Ground state of 27 particles with the inverse-cube repulsion 1/r³ in a 2D quartic trap

27 identical classical particles move in 2 dimensions, each with the energy U = ρ⁴/4 at distance ρ from the centre. Each of the 351 pairs adds v = 1/r³, with r the straight-line distance. Enclose the lowest energy E₀ over all configurations.

Bounds are rounded outwards (lower ones down, upper ones up). Gaps come from the printed bounds.

The tangent in r² at r = 2.08 gives v ≥ 0.27781 − 0.038528r² (rounded outwards). As Σ_pairs r² ≤ 27 Σρ², each particle is left with U − 1.040256ρ² ≥ −1.0822, and E₀ ≥ 68. A regular 27-gon at ρ = 2.25 has the distances 0.522, 1.038, 1.539, 2.02, 2.473, 2.893, 3.273, 3.61, 3.897, 4.132, 4.311, 4.432, 4.492. Unrounded, they give v = 7.01, 0.895, 0.274, 0.121, 0.0661, 0.0413, 0.0285, 0.0213, 0.0169, 0.0142, 0.0125, 0.0115, 0.0110, with U = 6.4072, so E₀ ≤ 404.

The best of 600 numerical descents (3 mirror lines), with its particles grouped by ρ, and with distances and energies from the unrounded positions:
particles | ρ | azimuths φ (°) | nearest r | ΣU | Σv within
3 | 0.512 | 72 192 312 | 0.882 | 0.0517 | 4.2893
3 | 1.145 | 12 132 252 | 0.866 | 1.2878 | 0.3849
6 | 1.345 | 52 92 172 212 292 332 | 0.866 | 4.9065 | 4.9157
15 | 2.04 to 2.21 | 0 24 48 72 96 120 144 168 192 216 240 264 288 312 336 | 0.86 to 0.91 | 75.8699 | 26.5148
Pairs between rows add 6.7839 (1 with 2), 11.5341 (1 with 3), 5.4549 (1 with 4), 11.0796 (2 with 3), 11.2100 (2 with 4), 27.3207 (3 with 4). The total, verified and rounded up, gives E₀ ≤ 191.604.

Let K(x, x′) = Σ_m K_m(ρ, ρ′) cos m(φ − φ′). If each K_m is a positive semidefinite form in a few functions of ρ, then Σ_ij K, with i = j included, is a sum of squares. Subtracting it and sharing the one-body terms among the pairs gives E₀ ≥ 351 min [v − 2K(x, x′) + W(x) + W(x′)] with W = [U − K(x, x)]/26. With functions adapted to the trial configuration above, a semidefinite program picks K at sampled positions, and the minimum is then bounded rigorously on small cells, and far out by the growth of U. Its dual, the relaxed optimum, is a pair distribution that no configuration need have. The table gives its (uncertified) particle count and mean ρ in zones cut midway between the rows above. Gaps are relative to 27a|v′(a)| = 125, with a = 0.866 the median nearest distance.
functions for m = 0, 1, … | relaxed optimum | lower bound | gap | seconds
4 2 2 1 1 | 1.76 at 0.46, 4.83 at 0.94, 6.7 at 1.57, 13.71 at 1.85 | 133.0 | 47% | 6.2
5 3 3 2 2 1 1 1 | 2.6 at 0.54, 4.78 at 1.01, 2.16 at 1.44, 17.46 at 1.91 | 163.3 | 23% | 7.9
6 5 4 4 3 3 2 2 2 1 1 1 | 2.17 at 0.42, 6.48 at 1.09, 2.96 at 1.43, 15.39 at 2.07 | 184.79 | 5.5% | 8.8
8 7 6 6 5 5 4 4 4 3 3 2 2 2 1 1 1 1 | 3.62 at 0.58, 0.94 at 1.15, 8.29 at 1.36, 14.15 at 2.13 | 190.46 | 0.92% | 19
11 9 9 8 8 7 7 6 6 6 5 5 4 4 4 3 3 2 2 2 2 1 1 1 | 3.37 at 0.55, 2 at 1.16, 7.33 at 1.36, 14.3 at 2.13 | 190.903 | 0.56% | 49

A harmonic costs nothing on a thin ring where its own sum vanishes. On the trial's largest row, the unrounded angles give Σ_ij cos m(φ − φ′) = 0, 0, 0.003, 0, 0, 0.04, 0, 0, 0.1, 0, 0, 0.05, 0, 0 for m = 1 to 14. Of the best kernel's gap of 0.701 (with shares from unrounded values), 13% is the trial's Σ_ij K, led by m = 0 (9%). Passing from sampled positions to whole cells loses 61%, and the rest is pairs above the minimum.

The number n of particles with ρ < 1.6875 is 12 in the trial and 12.7 in the best kernel's relaxed optimum. Once n is fixed, pairs with two, one or no particles there can have separate minima. For n = 12 a new kernel gives 66 × 0.5334393 + 180 × 0.5438196 + 105 × 0.5520059 ≥ 191.055. One more kernel is made for n = 0 to 11 together and one for n = 13 to 27 together (149 s in all), and each n takes the best bound from any kernel, the earlier ones included:
n | E, at least
0 to 9 | 192.322
10 | 191.883
11 | 191.438
12 | 191.055
13 | 191.012
14 | 191.131
15 | 191.251
16 | 191.371
17 | 191.491
18 to 27 | 191.611
Bounds above 191.604 rule out all but n = 11 to 17 for a ground state. In all, 191.012 ≤ E₀ ≤ 191.604, a gap of 0.47% against the tangent's 99%.